Six impenetrable particles of unequal masses

Point particles of masses 2, 4, 4, 1, 1 and 4 keep that order in a hard box of length 1. H = −Σ(1/mᵢ)∂ᵢ², and ψ vanishes at every contact, so this is a billiard in a 6-simplex. Bound its ground energy E, in units of π².

Bounds are rounded outwards (lower ones down, upper ones up). Percentages come from the printed bounds.

Equal masses m are free fermions with E = 91/m, and adding mass lowers E, so 91/4 ≤ E ≤ 91.

Let s₀, …, s₆ be the gaps. Their product φ is positive, and its local energy Hφ/φ, whose minimum is a lower bound (Barta), is 1/(s₀s₁) + 1/(2s₁s₂) + 1/(2s₂s₃) + 2/(s₃s₄) + 2/(s₄s₅) + 1/(2s₅s₆). Apply AM–GM with the weights (8, 4, 4, 8, 7, 5)/36. The resulting monomial is least at s = (8, 12, 8, 12, 15, 12, 5)/72, so π²E ≥ 8×36³/(5⁵·7⁷·8²⁴·12³⁶·15¹⁵·16¹⁶·20⁵)^(1/36), or E ≥ 26.86.

Dropping the kinetic energy of every (k + 1)-th particle turns it into a wall that may stand anywhere. A block between walls costs e/length², and by Hölder the blocks together cost at least (Σ∛e)³. Unequal blocks are triangles and tetrahedra, certified by finite elements. Their e and all cube roots are rounded down.

k | frozen particles | blocks' masses and e | cost
1 | 1, 3, 5 | (4) 1/4; (1) 1; (4) 1/4 | (0.629 + 1 + 0.629)³ ≥ 11.51
1 | 2, 4, 6 | (2) 1/2; (4) 1/4; (1) 1 | (0.793 + 0.629 + 1)³ ≥ 14.20
2 | 1, 4 | (4, 4) 5/4; (1, 4) 2.812 | (1.077 + 1.411)³ ≥ 15.40
2 | 2, 5 | (2) 1/2; (4, 1) 2.812; (4) 1/4 | (0.793 + 1.411 + 0.629)³ ≥ 22.73
2 | 3, 6 | (2, 4) 1.821; (1, 1) 5 | (1.221 + 1.709)³ ≥ 25.15
3 | 1, 5 | (4, 4, 1) 6.327; (4) 1/4 | (1.849 + 0.629)³ ≥ 15.21
3 | 2, 6 | (2) 1/2; (4, 1, 1) 9.474 | (0.793 + 2.115)³ ≥ 24.59
3 | 3 | (2, 4) 1.821; (1, 1, 4) 9.474 | (1.221 + 2.115)³ ≥ 37.12
3 | 4 | (2, 4, 4) 4.581; (1, 4) 2.812 | (1.660 + 1.411)³ ≥ 28.96

Each particle moves in k of its k + 1 rows, so E ≥ 11.51 + 14.20 ≥ 25.71, E ≥ (15.40 + 22.73 + 25.15)/2 ≥ 31.64 and E ≥ (15.21 + 24.59 + 37.12 + 28.96)/3 ≥ 35.29. From above, try Πsᵃ, with a power a for each gap.

gap | adjacent Σ1/m | a | Σ(1/m)/(2a − 1) | mean s
s₀ | 1/2 | 5/4 | 1/3 | 3.5/28 = 0.125
s₁ | 1/2 + 1/4 = 3/4 | 3/2 | 3/8 | 4/28 = 0.143
s₂ | 1/4 + 1/4 = 1/2 | 5/4 | 1/3 | 3.5/28 = 0.125
s₃ | 1/4 + 1 = 5/4 | 7/4 | 1/2 | 4.5/28 = 0.161
s₄ | 1 + 1 = 2 | 2 | 2/3 | 5/28 = 0.179
s₅ | 1 + 1/4 = 5/4 | 7/4 | 1/2 | 4.5/28 = 0.161
s₆ | 1/4 | 1 | 1/4 | 3/28 = 0.107

With Σ(2a + 1) = 28 and the fourth column's sum, Dirichlet's integral gives π²E ≤ 27×26×(71/24)/4. A polynomial factor improves on it:

degree | terms | E ≤ | excess over 37.12 | time
0 | 1 | 52.61 | 42% | 6 ms
1 | 7 | 52.04 | 40% | 6 ms
2 | 28 | 48.17 | 30% | 8 ms
3 | 84 | 46.99 | 27% | 20 ms

So 37.12 ≤ E ≤ 46.99, where the lower bound is the cost of freezing particle 3, since each row is a bound by itself. The last trial state has the mean gaps (0.118, 0.136, 0.122, 0.166, 0.193, 0.166, 0.099).